Pairing of 45 active spin-½ atoms in shells of a circular trap: quasi-spin bounds

Above one frozen level, the model keeps six levels at ε = 0, 1, 2, 3, 4, 5 (in model units), with room for 2, 3, 4, 5, 6, 7 time-reversed pairs. Of the 45 spin-½ atoms, one in level 3 stays unpaired (seniority 1), and its fixed energy 2 is left out. With p_j pairs in level j, and S₊ = Σ S_j₊ creating a pair in any state,
H = 2 p₂ + 4 p₃ + 6 p₄ + 8 p₅ + 10 p₆ − G S₊S₋, G = 0.2.
Bound the lowest energy E in this sector.

Bounds are rounded outwards (lower ones down, upper ones up), and the terms that go into them to the safe side. Gaps come from the printed numbers, unless stated otherwise.

Blocking leaves Ω = 2, 3, 3, 5, 6, 7 places for 22 pairs. The levels are quasi-spins 1, 3/2, 3/2, 5/2, 3, 7/2, with S_j₊S_j₋ = p_j(Ω_j − p_j + 1). The Fermi sea p = (2, 3, 3, 5, 6, 3) gives E ≤ 126 − 0.2·(2·1 + 3·1 + 3·1 + 5·1 + 6·1 + 3·5) = 119.2. The total quasi-spin is ≤ 13, so its Casimir gives S₊S₋ ≤ 22·5 = 110 and E ≥ 126 − 0.2·110 = 104. The state φ that attains 110 fills each level to 11/13, and has energy (11/13)·166 − 22 ≤ 118.47.

Hole pairs as bosons. The full levels have Σ 2ε_jΩ_j = 166, and S₊S₋ = S₋S₊ + 18. Since Ω_j − p_j ≥ S_j₋S_j₊/Ω_j, Cauchy–Schwarz shows that each of the 4 missing pairs takes away at most z, for any z > 10 with G Σ Ω_j/(z − 2ε_j) ≤ 1. At z = 13.007 that sum is 0.2·(2/13.007 + 3/11.007 + 3/9.007 + 5/7.007 + 6/5.007 + 7/3.007) < 1, so E ≥ 166 − 3.6 − 4·13.007 ≥ 110.37.

Two-level pieces. Write H as a sum of five pieces, each with one step of the spectrum and a share of G, so that E is at least the sum of their minima. With q pairs above level k, a piece is tridiagonal in q, for two quasi-spins that Perron–Frobenius makes maximal.
k | piece | quasi-spins | q | lowest ≥
1 | 2 q − 0.002 S₊S₋ | 1, 12 | 20 to 22 | 39.795
2 | 2 q − 0.002 S₊S₋ | 5/2, 21/2 | 17 to 21 | 33.819
3 | 2 q − 0.036 S₊S₋ | 4, 9 | 14 to 18 | 24.913
4 | 2 q − 0.07 S₊S₋ | 13/2, 13/2 | 9 to 13 | 12.634
5 | 2 q − 0.09 S₊S₋ | 19/2, 7/2 | 3 to 7 | 0.476
Piece 1 has diagonal (39.796, 41.828, 43.868) and off-diagonal −0.002·(√168, √132). Shifted by −39.795, its pivots are 0.00100, 1.36, 4.1 > 0.
Piece 2 has diagonal (33.82, 35.84, 37.868, 39.904, 41.948) and off-diagonal −0.002·(√360, √456, √360, √168). Shifted by −33.819, its pivots are 0.00100, 0.581, 4.05, 6.08, 8.1 > 0.
Piece 3 has diagonal (25.192, 27.336, 29.624, 32.056, 34.632) and off-diagonal −0.036·(√480, √672, √612, √360). Shifted by −24.913, its pivots are 0.279, 0.193, 0.206, 3.29, 9.6 > 0.
Summing all five, E ≥ 111.63.

Cauchy–Schwarz. Here the hole ordering S₊S₋ = S₋S₊ + 18 does better. With weights w = 0.035, 0.063, 0.079, 0.179, 0.265, 0.379 of sum 1, S₋S₊ ≤ Σ S_j₋S_j₊/w_j, so H ≥ Σ f_j(p_j) − 3.6 with convex f_j:
f₁ = −(0.2/0.035)(p + 1)(2 − p), increments 0, 11.43
f₂ = 2 p − (0.2/0.063)(p + 1)(3 − p), increments −1.17, 5.17, 11.52
f₃ = 4 p − (0.2/0.079)(p + 1)(3 − p), increments 1.47, 6.53, 11.59
f₄ = 6 p − (0.2/0.179)(p + 1)(5 − p), increments 2.65, 4.88, 7.12, 9.35, 11.59
f₅ = 8 p − (0.2/0.265)(p + 1)(6 − p), increments 4.98, 6.49, 8.00, 9.51, 11.02, 12.53
f₆ = 10 p − (0.2/0.379)(p + 1)(7 − p), increments 7.36, 8.42, 9.47, 10.53, 11.58, 12.64, 13.69
The 22 smallest increments end at 11.59 (next: 11.59) and give p = (2, 3, 2, 5, 5, 5), so E ≥ 0 + 6 + 0.405 + 30 + 35.471 + 43.667 − 3.6 ≥ 111.94.

Barta. No off-diagonal element of H is positive, so E is at least the least local energy Hψ/ψ of any ψ > 0. With the amplitude Π x_j^p_j on each placement of the 22 pairs, Hψ/ψ = Σ 2ε_j p_j − G[22 + (Σ p_j/x_j)(Σ (Ω_j − p_j) x_j)]. For x = 1, 0.846, 0.693, 0.538, 0.385, 0.231, the five lowest of the 118 fillings p and the highest are
(2, 3, 3, 5, 2, 7): 134 − 0.2·(22 + 54.6667·1.54) ≥ 112.762
(2, 2, 0, 5, 6, 7): 152 − 0.2·(22 + 59.5452·2.925) ≥ 112.766
(2, 3, 3, 5, 6, 3): 126 − 0.2·(22 + 47.7403·0.924) ≥ 112.777
(1, 0, 3, 5, 6, 7): 160 − 0.2·(22 + 60.51014·3.538) ≥ 112.783
(2, 1, 1, 5, 6, 7): 154 − 0.2·(22 + 59.8062·3.078) ≥ 112.783
(0, 3, 3, 5, 6, 5): 146 − 0.2·(22 + 54.3983·2.462) ≥ 114.814
So E ≥ 112.762.

The projected BCS state (S₁₊ + 0.83 S₂₊ + 0.67 S₃₊ + 0.51 S₄₊ + 0.35 S₅₊ + 0.21 S₆₊)²²|blocked⟩/22! has a squared norm of about 3.38×10⁻¹², the t²² coefficient of (1 + t)² (1 + 0.6889 t)³ (1 + 0.4489 t)³ (1 + 0.2601 t)⁵ (1 + 0.1225 t)⁶ (1 + 0.0441 t)⁷. It has ⟨p⟩ ≈ 1.96, 2.91, 2.86, 4.62, 5.09, 4.56 and, from unrounded values, Σ 2ε_j⟨p_j⟩ ≤ 131.30223 and ⟨S₊S₋⟩ ≥ 90.53434, so E ≤ 131.30223 − 0.2·90.53434 ≤ 113.1954. Barta's least and greatest local energies Hψ/ψ for a converged ψ > 0 (118 components, 20 ms) give 113.1927 ≤ E ≤ 113.1928, with ⟨p⟩ ≈ 1.96, 2.91, 2.86, 4.61, 5.09, 4.56. That upper bound is a gain of 6.0072 on the sea, of which this projected state misses 0.043%.

The column G = 0.2 gives the gap from each lower bound above to 113.1928, as a share of that gain. The other two use their own gains, and retuned, unrounded bounds.
method | G = 0.05 | G = 0.2 | G = 0.8 | time
Casimir | 1275% | 153% | 27% | <1 ms
bosons | 262% | 47% | 20% | 0.1 s
two-level pieces | 120% | 26% | 2.0% | 70 ms
Cauchy–Schwarz | 1.6% | 21% | 17% | 70 ms
Barta | 50% | 7.2% | 0.38% | 30 ms